Building a superpotential for a power-law potential, one function at a time

In the continuum in three dimensions, H = −∇² + V(r) (ħ = 1, mass ½), with V(r) = r^(7/2). Bound the lowest level E with ℓ = 3 and with ℓ = 6 by factorizing H. Errors are relative to the kinetic energy.

Bounds are rounded outwards (lower ones down, upper ones up). Errors come from the printed numbers, unless stated otherwise; those marked "under" are worst cases, rounded up.

For ℓ = 3 and any φ(r), let A = d/dr − 4/r + φ. On reduced radial functions H = A†A + L, where L = V + φ′ + 8φ/r − φ², so E ≥ inf L (Barta), as A†A ≥ 0. If the solution of Au = 0 has a finite norm and energy, it gives the upper bound ⟨L⟩. Maximizing inf L is a convex problem. Of 34 candidate terms, each step adds the one that does best and can be rounded and proved in interval arithmetic, with near ties going to the shorter formula. A few of the others, picked by rank, are compared with it, using unrounded and uncertified optima. The tables give each step's bounds, L at a few radii, and the time to round and prove the lower bound. Errors are measured from the middle of the node count's interval.

1. Alone, r leaves an error of 7.2%. Using r/√(25 + r²) instead would make it 1.3 times as large, and using r/(25 + r²) instead would make it 1.5 times as large. With φ = 1.8r, L = 16.2 − 3.24r² + r^(7/2) ≥ 13.04, tightest at r ≈ 1.5. Here u = r⁴ exp(−0.9r²).
2. Adding r/(25 + r²) removes 95% of the error. That gain would be 93% as large with r/√(25 + r²), under 1% with √(1 + r) and under 1% with a constant. With φ = 5.16r − 89.72r/(25 + r²), L = 46.44 − 26.6256r² + r^(7/2) − 807.48/(25 + r²) + 925.9104r²/(25 + r²) − 7870.2384r²/(25 + r²)² ≥ 13.637, tightest at r ≈ 1.5. Here u = r⁴ (25 + r²)^(44.86) exp(−2.58r²).
3. Adding r/(4 + r²) removes 95% of the error. That gain would be 98% as large with r/√(4 + r²), under 1% with √(1 + r) and under 1% with a constant. With φ = 4.85r − 77.36r/(25 + r²) − 0.9123r/(4 + r²), L = 43.65 − 23.5225r² + r^(7/2) − 8.2107/(4 + r²) + 8.84931r²/(4 + r²) − 696.24/(25 + r²) + 750.392r²/(25 + r²) + 0.99230871r²/(4 + r²)² − 141.151056r²/((25 + r²)(4 + r²)) − 5829.8496r²/(25 + r²)² ≥ 13.6657, tightest at r ≈ 1.2 and 1.9.
4. Adding r/√(4 + r²) removes 92% of the error. That gain would be 99.9% as large with r e^(−0.25r²). With φ = 4.898r − 101.6r/(25 + r²) − 3.6336r/(4 + r²) + 3.19257r/√(4 + r²), φ′ = 4.898 + 101.6(5 + r)(r − 5)/(25 + r²)² + 3.6336(2 + r)(r − 2)/(4 + r²)² + 12.77028/(4 + r²)^(3/2) and L ≥ 13.66719, tightest at r ≈ 1.0, 1.5 and 2.1.

A validated node count gives 13.66732488 < E < 13.66732490, with a kinetic energy near 8.70.
step | lower | error | upper | error | L(0.7) | L(1.1) | L(1.5) | L(1.8) | L(2) | time
1 | 13.04 | 7.2% | 13.79 | 1.4% | 14.90 | 13.68 | 13.04 | 13.53 | 14.55 | 10 ms
2 | 13.637 | 0.35% | 13.667409 | 0.00097% | 13.866 | 13.694 | 13.638 | 13.660 | 13.686 | 60 ms
3 | 13.6657 | 0.019% | 13.6673269 | 0.000023% | 13.6820 | 13.6663 | 13.6665 | 13.6660 | 13.6663 | 0.2 s
4 | 13.66719 | 0.0016% | 13.667324941 | under 8×10⁻⁷% | 13.66877 | 13.66724 | 13.66720 | 13.66728 | 13.66724 | 0.2 s

Refitting without one term multiplies the final unrounded error by 880 (r), 51 (r/(25 + r²)), 16 (r/(4 + r²)) and 12 (r/√(4 + r²)). At step 4 the dual optimum (uncertified), the lowest-energy distribution that these terms can't rule out, puts probabilities 0.22, 0.64 and 0.14 at r ≈ 0.991, 1.53 and 2.11. Its ⟨r⟩ ≈ 1.49 and ⟨V⟩ ≈ 4.96 compare with the true 1.49 and 4.97.

For ℓ = 6, L = V + φ′ + 14φ/r − φ².

1. Alone, r leaves an error of 4.4%. Using r/√(25 + r²) instead would make it 1.4 times as large, and using r/(25 + r²) instead would make it 1.7 times as large. With φ = 2.1r, L = 31.5 − 4.41r² + r^(7/2) ≥ 25.01, tightest at r ≈ 1.9. Here u = r⁷ exp(−1.05r²).
2. Adding r/(25 + r²) removes 99% of the error. That gain would be 96% as large with r/√(25 + r²). With φ = 5.01r − 81.522r/(25 + r²), L = 75.15 − 25.1001r² + r^(7/2) − 1222.83/(25 + r²) + 816.85044r²/(25 + r²) − 6482.792484r²/(25 + r²)² ≥ 25.7287, tightest at r ≈ 1.7 and 2.6. Here u = r⁷ (25 + r²)^(40.761) exp(−2.505r²).
3. Adding r e^(−r²) removes 81% of the error. That gain would be 95% as large with r/√(1 + r²). With φ = 5r − 81.2253r/(25 + r²) − 0.0348r e^(−r²), L = 75 − 25r² + r^(7/2) − 1218.3795/(25 + r²) + 812.253r²/(25 + r²) − 6435.09876009r²/(25 + r²)² − 0.522e^(−r²) + 0.4176r²e^(−r²) − 5.65328088r²e^(−r²)/(25 + r²) − 0.00121104r²e^(−2r²) ≥ 25.7341, tightest at r ≈ 1.7 and 2.4.

A validated node count gives 25.7353427 < E < 25.7353428, with a kinetic energy near 16.4.
step | lower | error | upper | error | L(1) | L(1.5) | L(1.8) | L(2.2) | L(3) | time
1 | 25.01 | 4.4% | 25.831 | 0.58% | 28.09 | 25.71 | 25.04 | 25.95 | 38.58 | 10 ms
2 | 25.7287 | 0.041% | 25.735354 | 0.000069% | 25.845 | 25.7370 | 25.7291 | 25.7334 | 25.8024 | 60 ms
3 | 25.7341 | 0.0076% | 25.73534313 | 2.3×10⁻⁶% | 25.7418 | 25.7352 | 25.7344 | 25.7352 | 25.839 | 0.2 s

At step 2 the dual optimum (uncertified), the lowest-energy distribution that these terms can't rule out, puts probabilities 0.888 and 0.112 at r ≈ 1.74 and 2.59. Its ⟨r⟩ ≈ 1.84 and ⟨V⟩ ≈ 9.30 compare with the true 1.83 and 9.36.

These factorizations alone put the excitation energy between 12.0667 and 12.0682.